Bounds on the lowest ²Σ⁺ and ⁴Σ⁺ levels of CHeH⁶⁺ (line with spacings R and 3R/2, R = 0.8 bohr)

Three electrons move in the continuum around fixed nuclei: He, C and H lie on a line in that order, with spacings R and 3R/2, where R = 0.8. In atomic units Ĥ = h₁ + h₂ + h₃ + 1/r₁₂ + 1/r₁₃ + 1/r₂₃, with h = −∇²/2 − 2/r_He − 6/r_C − 1/r_H. Energies omit the nuclear repulsion, 12/0.8 + 6/1.2 + 2/2 = 21. The point group is C∞v, of whose rotations about the z axis only multiples of 45° are used to sort the states. In each of the sectors ²Σ⁺ (totally symmetric) and ⁴Σ⁺, the levels are E₀ ≤ E₁ ≤ …, with each multiplet counted once. Enclose E₀.

Bounds are rounded outwards (lower ones and ρ down, upper ones up). Percentage gaps come from the printed numbers.

The simplest bound unites the centres. With the hydrogen-like g_A = −∇²/2 − 9/r_A, h = (2/9)g_He + (2/3)g_C + (1/9)g_H, so dropping the repulsion and filling each g's shells gives at least −91.125 for doublets (1s² 2s) and −60.75 for quartets (1s 2s 2p). The states of h below −2.04 are counted by the eigenvalues above 1 of its Birman–Schwinger kernel. Expanding that in 1950 Sturmians, with a bound on the rest, shows that eigenvalue number 31 is at most 0.936, so there are only 30: 10×σ + 6×π + 3×δ + φ. Gaussian orbitals |i⟩ approximate those, and 6×σ + 3×π + δ more allow for correlation. Bounds on their residuals prove h ≥ Σ eᵢ|i⟩⟨i| − 2.04(1 − P), where P projects on all 44. These are the main ones used below, with their radius about the centre of charge, their mean inverse distance from each kind of centre (which shows where they sit) and their e:

orbital | √⟨r²⟩ | ⟨1/r_He⟩ | ⟨1/r_C⟩ | ⟨1/r_H⟩ | e
1σ | 0.292 | 1.27 | 5.99 | 0.83 | −21.353
2σ | 0.811 | 2.55 | 1.62 | 0.59 | −9.196
1π | 0.818 | 1.08 | 1.63 | 0.73 | −7.292
3σ | 0.991 | 0.76 | 1.58 | 1.26 | −7.155
4σ | 1.2 | 1.15 | 1.03 | 0.99 | −4.862
5σ | 1.6 | 1.00 | 0.93 | 0.68 | −4.245
1δ | 1.5 | 0.73 | 0.84 | 0.58 | −3.879
6σ | 1.9 | 0.61 | 0.87 | 0.79 | −3.702
1φ | 2.3 | 0.48 | 0.51 | 0.43 | −2.365

Without repulsion a configuration has its bare energy, the sum of its e. Bazley's projection restores part of the repulsion: by Cauchy–Schwarz, 1/r₁₂ is at least the operator that is (Q r₁₂ Q)⁻¹ on a set Q of orbital pairs and 0 elsewhere. One use of it is to split Ĥ into pairs, as half the sum of hᵢ + hⱼ + 2/rᵢⱼ. Each term is then above −27.963 (³Σ⁺) as a triplet and −36.281 (¹Σ⁺) as a singlet. That gives (3/4)(−27.963 − 36.281) ≥ −48.183 for doublets, which have on average 3/2 pairs of each kind, and (3/2)(−27.963) ≥ −41.945 for quartets, whose three pairs are all triplets. With the three projected repulsions kept together, a state with an electron outside P is only known to lie above the other two electrons' bound plus that electron's −2.04. That is a ceiling on the bounds, at −39.398 − 2.04 = −41.438 for doublets and −29.222 − 2.04 = −31.262 for quartets. With all pairs in Q, the sectors with the lowest bounds are:

sector | lowest configuration | bare | configurations | E₀ ≥
²Σ⁺ | (1σ)² 2σ | −21.353 − 21.353 − 9.196 = −51.902 | 3328 | −45.930
²Π | (1σ)² 1π | −21.353 − 21.353 − 7.292 = −49.998 | 4741 | −44.000
²Δ | (1σ)² 1δ | −21.353 − 21.353 − 3.879 = −46.585 | 3508 | −41.800
²Φ | (1σ)² 1φ | −21.353 − 21.353 − 2.365 = −45.071 | 2349 | ceiling
⁴Σ⁺ | 1σ 2σ 3σ | −21.353 − 9.196 − 7.155 = −37.704 | 1412 | −34.457
⁴Π | 1σ 2σ 1π | −21.353 − 9.196 − 7.292 = −37.841 | 2245 | −34.181
⁴Σ⁻ | 1σ (1π)² | −21.353 − 7.292 − 7.292 = −35.937 | 1076 | −32.240
⁴Δ | 1σ 2σ 1δ | −21.353 − 9.196 − 3.879 = −34.428 | 1628 | −31.693
⁴Φ | 1σ 2σ 1φ | −21.353 − 9.196 − 2.365 = −32.914 | 1085 | ceiling

The next bare energies in ²Σ⁺ are (1σ)² 3σ at −49.861, (1σ)² 4σ at −47.568 and (1σ)² 5σ at −46.951. The next bare energies in ⁴Σ⁺ are 1σ 2σ 4σ at −35.411, 1σ 2σ 5σ at −34.794 and 1σ 2σ 6σ at −34.251. With Q limited to pairs of the lowest orbitals (41 s in all), the ceiling and the first two levels' bounds are:

orbitals | ²Σ⁺ ceiling | E₀ ≥ | E₁ ≥ | ⁴Σ⁺ ceiling | E₀ ≥ | E₁ ≥
2 | −41.971 | −47.087 | −46.711 | −31.406 | −36.522 | −34.229
4 | −41.963 | −47.079 | −46.701 | −31.406 | −36.522 | −34.229
5 | −41.904 | −46.635 | −44.873 | −31.397 | −34.746 | −34.220
8 | −41.897 | −46.620 | −44.862 | −31.394 | −34.736 | −33.600
12 | −41.868 | −46.522 | −44.771 | −31.352 | −34.641 | −32.635
18 | −41.862 | −46.512 | −44.762 | −31.350 | −34.635 | −32.600
30 | −41.848 | −46.479 | −44.730 | −31.339 | −34.611 | −32.585
37 | −41.795 | −46.354 | −44.646 | −31.301 | −34.544 | −32.516
44 | −41.438 | −45.930 | −44.210 | −31.262 | −34.457 | −32.458

For a normalized ψ of K symmetrized correlated Gaussians, λ = ⟨Ĥ⟩ is an upper bound and r = (Ĥ − λ)ψ is the residual. If λ < ρ ≤ E₁, then (Ĥ − E₀)(Ĥ − ρ) ≥ 0, which gives Temple's E₀ ≥ λ − ‖r‖²/(ρ − λ). Even with half its kinetic energy, h is certified to stay above −42. So with T the electrons' kinetic energy and any s > 0, Ĥ + c ≥ (T + s)/2 for c = 126 + s/2. Dividing the product by Ĥ + c discounts the residual's short wavelengths, and gives the weighted bound E₀ ≥ λ − μ(ρ + c)/(ρ − λ) for a certified μ ≥ 2⟨r|(T + s)⁻¹|r⟩. Both norms are rounded up far enough to cover the rounding of λ.

²Σ⁺ has ρ = −44.21, s = 50 and c = 151:

K | λ | ‖r‖² | μ | Temple's bound | weighted bound | seconds
4 | −45.027 | 450 | 0.658 | −595.9 | −131.035 | 0.3
8 | −45.352 | 244 | 0.280 | −259.1 | −71.536 | 0.6
16 | −45.512 | 235 | 0.128 | −226.1 | −56.011 | 1.3
32 | −45.583 | 132 | 0.0405 | −141.8 | −48.734 | 3.5
64 | −45.601 | 59.9 | 0.00898 | −88.7 | −46.291 | 12
128 | −45.604 | 35.4 | 0.00191 | −71.0 | −45.751 | 42
256 | −45.6056 | 16.0 | 0.000331 | −57.1 | −45.6310 | 170

In the last row ρ − λ = 1.3956, so the weighted bound subtracts 0.000331·106.79/1.3956 ≤ 0.0254.

⁴Σ⁺ has ρ = −32.46, s = 50 and c = 151:

K | λ | ‖r‖² | μ | Temple's bound | weighted bound | seconds
4 | −33.846 | 296 | 0.434 | −247.5 | −70.965 | 0.3
8 | −34.165 | 208 | 0.260 | −156.2 | −52.242 | 0.6
16 | −34.337 | 146 | 0.122 | −112.2 | −42.042 | 1.5
32 | −34.401 | 98.7 | 0.0376 | −85.3 | −36.698 | 4.0
64 | −34.420 | 50.8 | 0.0108 | −60.4 | −35.074 | 13
128 | −34.424 | 29.8 | 0.00238 | −49.6 | −34.568 | 46
256 | −34.4259 | 14.2 | 0.000517 | −41.65 | −34.4571 | 170

In the last row ρ − λ = 1.9659, so the weighted bound subtracts 0.000517·118.54/1.9659 ≤ 0.0312.

Here are the lower bounds together. In brackets is each one's gap to the best upper bound, relative to the ionization energy (the ion's ground energy, from a separate trial function, less this level's upper bound: −39.111 + 45.605 = 6.494 for ²Σ⁺) and the mean electron repulsion (3.107 for ⁴Σ⁺).

method | ²Σ⁺ | ⁴Σ⁺
united centres | −91.125 (701%) | −60.75 (847%)
bare | −51.902 (97%) | −37.704 (106%)
pairs | −48.183 (40%) | −41.945 (242%)
Bazley, 44 orbitals | −45.930 (5.0%) | −34.457 (1.0%)
Temple | −57.1 (177%) | −41.65 (233%)
weighted | −45.6310 (0.39%) | −34.4571 (1.0%)
E₀ ∈ | [−45.6310, −45.6056] | [−34.457, −34.4259]

⁴Σ⁺ − ²Σ⁺ is in [11.1486, 11.2051], and the first row whose bound on ⁴Σ⁺ proves that order is "bare". Adding 21 for the centres puts ²Σ⁺ above −24.631, at least 9.716 above separated ground-state C⁴⁺ + He⁺ + H⁺ (at most −(6 − 5/16)² − 2 ≤ −34.347, by a screened 1s² trial function). Adding 21 for the centres puts ⁴Σ⁺ above −13.457, at least 7.043 above separated ground-state C⁵⁺ + He⁺ + H (−18 − 2 − 1/2 = −20.5). The lowest doublet is ²Σ⁺, as the same methods give ²Π ≥ −44.000, ²Δ ≥ −41.800 and at least −41.438 in every other sector. The lowest quartet is ⁴Σ⁺, as the same methods give ⁴Π ≥ −34.181, ⁴Σ⁻ ≥ −32.240, ⁴Δ ≥ −31.693 and at least −31.262 in every other sector. The last trial functions have these means, which are not bounds (Σ runs over the electrons or their pairs, and equivalent centres are averaged):

state | kinetic energy | r₁₂ | Σ1/rᵢⱼ | Σ1/r_He | Σ1/r_C | Σ1/r_H
²Σ⁺ | 37.258 | 0.757 | 5.957 | 5.050 | 12.751 | 2.212
⁴Σ⁺ | 27.058 | 1.19 | 3.107 | 4.506 | 8.805 | 2.746